A two-dimensional donor in a disc with a magnetic field, a flux line and a Robin wall: local-energy bounds

In effective atomic units, H = ½(−i∇ + A)² − 2/r acts in the 2D continuum region r < 1.5, with ∂ψ/∂r = −ψ at r = 1.5. The vector potential A_φ = ½r + 0.5/r describes a uniform field B = 1 and a line of 0.5 flux quanta at the centre. States go as e^(imφ). The wave function is regular at r = 0. Bound E, the lowest level with m = −3, from both sides. Levels are counted within that sector.

Bounds are rounded outwards (lower ones down, upper ones up). Gaps come from the printed numbers.

Here ½(m/r + A_φ)² = 3.125/r² − 1.25 + 0.125r², so the kinetic energy has angular momentum 5/2.

Put r = 1.5x and write the radial function as r^(5/2) f(x). On 0 < x < 1,
  Hf = [−64x f″ − 384f′ − (384 + 360x − 81x³)f]/(288x).
The boundary condition is f′(1) = −4f(1). If f > 0 inside, E lies between the extremes of the local energy e = Hf/f (Barta). For e to stay finite, f needs f′(0) = −f(0) (the cusp).

Degree 2 allows:
  f = 6 − 6x + x²,
  f′ = −6 + 2x,
  f″ = 2,
  288x·Hf = −752x + 1776x² + 126x³ − 486x⁴ + 81x⁵,
  e = (−752 + 1776x + 126x² − 486x³ + 81x⁴)/(1728 − 1728x + 288x²).
Expand both polynomials in x^j(1 − x)^(4 − j):
j | numerator | denominator | ratio
0 | −752 | 1728 | −0.44
1 | −1232 | 5184 | −0.24
2 | 942 | 5472 | 0.17
3 | 2086 | 2304 | 0.91
4 | 745 | 288 | 2.59
The denominators are positive, so f has no other zero and e is a weighted mean of the ratios. Rows 0 and 4 prove −0.44 ≤ E ≤ 2.59.

Degree 4 does better:
  f = 17 − 17x − 6x² + 11x³ − 3x⁴,
  f′ = −17 − 12x + 33x² − 12x³,
  f″ = −12 + 66x − 36x²,
  288x·Hf = 5784x − 8472x² + 6225x³ − 4185x⁴ + 594x⁵ + 891x⁶ − 243x⁷,
  e = (1928 − 2824x + 2075x² − 1395x³ + 198x⁴ + 297x⁵ − 81x⁶)/(1632 − 1632x − 576x² + 1056x³ − 288x⁴).
Expand both polynomials in x^j(1 − x)^(6 − j):
j | numerator | denominator | ratio
0 | 1928 | 1632 | 1.181
1 | 8744 | 8160 | 1.072
2 | 16875 | 15744 | 1.072
3 | 17225 | 15072 | 1.143
4 | 9143 | 7584 | 1.206
5 | 2256 | 1920 | 1.175
6 | 198 | 192 | 1.031
Rows 6 and 4 prove 1.031 ≤ E ≤ 1.206.

The next level in the sector is Δ ≈ 8.05 higher. Polynomials fitted to flatten e about a numerical solution's energy, checked exactly, give:
degree | lower | upper | gap/Δ | seconds
4 | 1.088 | 1.179 | 0.011 | 0.006
6 | 1.12992 | 1.13041 | 6.1e-5 | 0.01
8 | 1.130162 | 1.130179 | 2.1e-6 | 0.02
10 | 1.13017027 | 1.13017054 | 3.4e-8 | 0.02

At E ≈ 1.130 the eigenfunction's series begins 1 − x − 0.336x² + 0.530x³ + 0.0469x⁴, and f/17 begins 1 − x − 0.353x² + 0.647x³ − 0.176x⁴. The printed f of degree 4 has ⟨r⟩ ≈ 1.163, against 1.163 for the eigenfunction (both uncertified). Its bounds are 0.022 Δ apart, while its mean energy is only 4.1e-6 Δ above E (from unrounded values).

Local-energy bounds on the same level as the outer wall moves:
outer wall's r | lower | upper
1.05 | 3.9115 | 3.9116
1.35 | 1.7380 | 1.7381
1.5 | 1.1301 | 1.1302
1.95 | 0.1453 | 0.1454